The saturation field of the spin-(3/2, 2) Heisenberg bond-alternating chain with biquadratic and bicubic exchange

Each cell n ∈ ℤ has spins aₙ and bₙ of lengths 3/2 and 2 (ħ = 1), and

H = H₀ − h Sᶻ_total, with H₀ = Σₙ [aₙ·bₙ + 0.75 bₙ·aₙ₊₁ − 0.5 (aₙ·bₙ)² − 0.375 (bₙ·aₙ₊₁)² + 0.1 (aₙ·bₙ)³].

Bracket h_sat, the least h at which the polarized state is a ground state.

Bounds, and their ratios to the one-magnon threshold h₁, are rounded outwards (lower ones down, upper ones up), but values after ≈ are rounded to the nearest. Those ratios and the excesses come from the printed numbers.

The polarized state has ⟨H₀⟩ = 3 + 0.75 × 3 − 0.5 × 9 − 0.375 × 9 + 0.1 × 27 = 0.075 per cell. A magnon (one spin lowered by a step) of momentum k costs an eigenvalue of h + T, where the Hermitian matrix T has

T_aa = −0.675, T_bb = −0.50625, T_ab = √3 (0.525 − 0.1875 e^(−ik)).

With u = cos k, det(h + T) = h² − (189/160)h + (189/320)u − 189/320. This is h(h − 189/160) at k = 0 and h² − (189/160)h − 189/160 at k = π. Over all k, the largest root in h occurs at k = π. Below it a magnon lowers the energy, so h_sat ≥ h₁ ≈ 1.82759.

N magnons that change H₀ by E prove h_sat ≥ −E/N. A site named twice is lowered twice. On Bloch sums of the magnon pairs a₁a₁, a₁b₁, b₁b₁ and b₁a₂ with momentum 0, H₀ changes by [[−6.9, 4.35, −2.775√2, 1.875], [4.35, −3.95625, 2.4375√2, 0], [−2.775√2, 2.4375√2, −3.7875, 0.84375√2], [1.875, 0, 0.84375√2, −3.61875]], with lowest level at most −13.3417, so h_sat ≥ 6.6708, above h₁. Each row below limits the span from the first magnon to the last, in sites ordered a₁, b₁, a₂, …, which cramps the larger N.

N | greatest span | states | momentum | mean span | h_sat ≥ | above h₁?
2 | 48 | 98 | 0 | 0.3 | 6.6708 | yes
3 | 24 | 650 | 0 | 0.4 | 9.7234 | yes
4 | 12 | 909 | 0 | 1.6 | 8.2434 | yes
5 | 8 | 972 | 0 | 2.7 | 8.6438 | yes
6 | 6 | 841 | 0 | 4.2 | 9.6488 | yes

The three magnons favour a₁a₁a₁ (51%), a₁a₁b₁ (22%) and a₁b₁b₁ (12%), with the rest spread over other configurations.

From above, H is the sum of the translates of

K = a₁·b₁ + (3/4) b₁·a₂ − (1/2) (a₁·b₁)² − (3/8) (b₁·a₂)² + (1/10) (a₁·b₁)³ − h[(1/2) (aᶻ₁ + aᶻ₂) + bᶻ₁],

whose polarized state lies below all its states with 1, 2, 3 and 4 magnons beyond h ≈ 2.830, 8.855, 13.7452 and 11.025 respectively (no larger number needs more than the highest of these), so h_sat ≤ 13.746. Longer runs of sites, and added terms that cancel between translates, give these upper bounds:

best cluster tried of each length | equal shares | best terms added | excess over 9.7234 | time
a₁b₁a₂ | 13.746 | 10.168 | 4.6% | 0.08 s
b₁…a₃ | 17.750 | 9.750 | 0.27% | 0.4 s
b₁…b₃ | 10.908 | 9.7250 | 0.016% | 5 s

So 9.7234 ≤ h_sat ≤ 9.7250, which is 5.3 to 5.4 times h₁. The lower bound comes from the row with N = 3 and greatest span 24, and the upper from the row b₁…b₃, by separate certificates that are not printed.

With coupling g on (aₙ·bₙ)³, and 2, 3 and 4 magnons kept within spans of only 32, 16 and 10 sites, which can understate or hide their binding:

g | h₁ | reached at | from 2 to 4 magnons | best upper bound on b₁…b₃
0.05 | (−7 + √2029)/80 ≈ 0.4756 | k = π | 7.8572 (N = 3) | 7.8592
0.15 | 3.1826 | k = π | 11.6215 (N = 3) | 11.6228
0.2 | 4.5383 | k = π | 13.5389 (N = 3) | 13.5399
0.3 | 7.2502 | k = π | 17.4068 (N = 3) | 17.4075
0.4 | 9.9624 | k = π | 21.2994 (N = 3) | 21.3000